Casimir bounds for a Heisenberg magnet on a graph of eight sites and eight bonds

Site i has spin sᵢ and spin vector Sᵢ (ħ = 1). Enclose the lowest eigenvalue E₀ of
  (a) H = S₁·S₂ + S₂·S₃ + S₃·S₄ + S₃·S₅ + S₃·S₆ + S₃·S₇ + S₅·S₆ + S₇·S₈, with spin 5/2 on sites 1, 2, 5, 6, 7 and 8; 1/2 on sites 3 and 4
  (b) H = S₁·S₂ + S₂·S₃ + S₃·S₄ + S₃·S₅ + S₃·S₆ + S₃·S₇ + S₅·S₆ + S₇·S₈, with all spins 3/2
  (c) H = S₁·S₂ + 2S₂·S₃ + S₃·S₄ + 3S₃·S₅ + 3S₃·S₆ + 2S₃·S₇ + S₅·S₆ + S₇·S₈, with spin 5/2 on sites 1, 3, 4 and 8; 1/2 on sites 2, 5, 6 and 7

Bounds are rounded outwards (lower ones down, upper ones up). Percentages come from the rounded numbers as printed.

(a) Giving each term its own lowest eigenvalue, E₀ ≥ −34. Larger blocks can do better, and the addition of angular momenta solves some of them.

If the spins of two groups of sites add up to p ≥ q, the scalar product of their spin vectors is at least −q(p + 1). Allowing stars (a site with some of its neighbours), write H as the sum of the left sides in
  S₁·S₂ ≥ −(5/2)·(7/2) = −35/4
  S₅·S₆ ≥ −35/4
  S₇·S₈ ≥ −35/4
  S₃·(S₂ + S₄ + S₅ + S₆ + S₇) ≥ −(1/2)·(23/2) = −23/4
So E₀ ≥ −32.

Over all pairs of a group with total spin S, Σ Sᵢ·Sⱼ = [S(S+1) − Σ sᵢ(sᵢ+1)]/2. Allowing fully connected groups, write H as the sum of the left sides in
  S₁·S₂ ≥ −35/4
  S₇·S₈ ≥ −35/4
  S₃·(S₂ + S₄ + S₇) ≥ −(1/2)·(13/2) = −13/4
  S₃·S₅ + S₃·S₆ + S₅·S₆ ≥ (3/4 − 3/4 − 2·(35/4))/2 = −35/4
So E₀ ≥ −59/2 = −29.5.

For an upper bound, take the state with
  S₃ + S₈ (spin 3) and S₄ + S₇ (spin 3) coupled to spin 0, with scalar product −12
  the singlets S₁·S₂ = S₅·S₆ = −35/4
In a group of sites at its largest spin p, Sᵢ acts as sᵢ/p times the group's spin, and an inner bond gives sᵢsⱼ. A bond between separate factors of the state gives ⟨Sᵢᶻ⟩⟨Sⱼᶻ⟩. This gives ⟨H⟩ = −35/4 − 1/3 − 5/3 − 35/4 − 25/3 = −167/6 ≤ −27.8333.

Hence −29.5 ≤ E₀ ≤ −27.8333, a gap of 6.0% of the trial energy's depth below the spectrum's mean (at 0).

(b) Term by term, E₀ ≥ −30.

Allowing stars, write H as the sum of the left sides in
  S₁·S₂ ≥ −(3/2)·(5/2) = −15/4
  S₅·S₆ ≥ −15/4
  S₇·S₈ ≥ −15/4
  S₃·(S₂ + S₄ + S₅ + S₆ + S₇) ≥ −(3/2)·(17/2) = −51/4
So E₀ ≥ −24.

Allowing fully connected groups, write H as the sum of the left sides in
  S₁·S₂ ≥ −15/4
  S₇·S₈ ≥ −15/4
  S₃·(S₂ + S₄ + S₇) ≥ −(3/2)·(11/2) = −33/4
  S₃·S₅ + S₃·S₆ + S₅·S₆ ≥ (3/4 − 3·(15/4))/2 = −21/4
So E₀ ≥ −21.

For an upper bound, take the state with
  S₂ + S₄ (spin 3) and S₁ + S₃ (spin 3) coupled to spin 0, with scalar product −12
  the singlets S₅·S₆ = S₇·S₈ = −15/4
This gives ⟨H⟩ = −3 − 3 − 3 − 15/4 − 15/4 = −33/2 = −16.5.

Hence −21 ≤ E₀ ≤ −16.5, a gap of 27% of the trial energy's depth below the spectrum's mean (at 0).

(c) Term by term, E₀ ≥ −61/2.

Allowing stars, write H as the sum of the left sides in
  S₂·(S₁ + S₃) ≥ −(1/2)·6 = −3
  (3/2)S₃·(S₅ + S₆) ≥ −(3/2)·1·(7/2) = −21/4
  S₃·(S₂ + S₄ + S₅ + S₆ + S₇) ≥ −(5/2)·(11/2) = −55/4
  (1/2)S₅·(S₃ + S₆) ≥ −(1/2)·(1/2)·4 = −1
  (1/2)S₆·(S₃ + S₅) ≥ −1
  S₇·(S₃ + S₈) ≥ −3
The shared terms add up: 1 + 1 = 2 for S₂·S₃, S₃·S₇; 3/2 + 1 + 1/2 = 3 for S₃·S₅, S₃·S₆; 1/2 + 1/2 = 1 for S₅·S₆. So E₀ ≥ −27.

Allowing fully connected groups, write H as the sum of the left sides in
  S₂·(S₁ + S₃) ≥ −3
  S₃·(S₅ + S₆) ≥ −1·(7/2) = −7/2
  S₃·(S₂ + S₄ + S₅ + S₆ + S₇) ≥ −55/4
  S₇·(S₃ + S₈) ≥ −3
  S₃·S₅ + S₃·S₆ + S₅·S₆ ≥ (15/4 − 35/4 − 2·(3/4))/2 = −13/4
Here 1 + 1 = 2 for S₂·S₃, S₃·S₇; 1 + 1 + 1 = 3 for S₃·S₅, S₃·S₆. So E₀ ≥ −53/2 = −26.5.

For an upper bound, take the state with
  S₂ + S₄ + S₅ + S₆ + S₇ (spin 9/2) and S₃ coupled to spin 2 down, with scalar product −55/4 and ⟨S₂ᶻ⟩ = ⟨S₅ᶻ⟩ = ⟨S₆ᶻ⟩ = ⟨S₇ᶻ⟩ = −11/27, ⟨S₃ᶻ⟩ = 5/3, ⟨S₄ᶻ⟩ = −55/27
  S₁ᶻ = S₈ᶻ = 5/2
The moments follow from a rule: if spins p and q are coupled to total spin S with Sᶻ = S, the first has the mean z component [S(S+1) + p(p+1) − q(q+1)]/(2S + 2). This gives ⟨H⟩ = (5/2)·(−11/27) + 2·(−55/36) − 275/36 + 3·(−55/36) + 3·(−55/36) + 2·(−55/36) + 1/4 + (−11/27)·(5/2) = −667/27 ≤ −24.7037.

Hence −26.5 ≤ E₀ ≤ −24.7037, a gap of 7.3% of the trial energy's depth below the spectrum's mean (at 0). Numerically (uncertified) E₀ ≈ −25.7281, so the upper bound has 57% of the slack.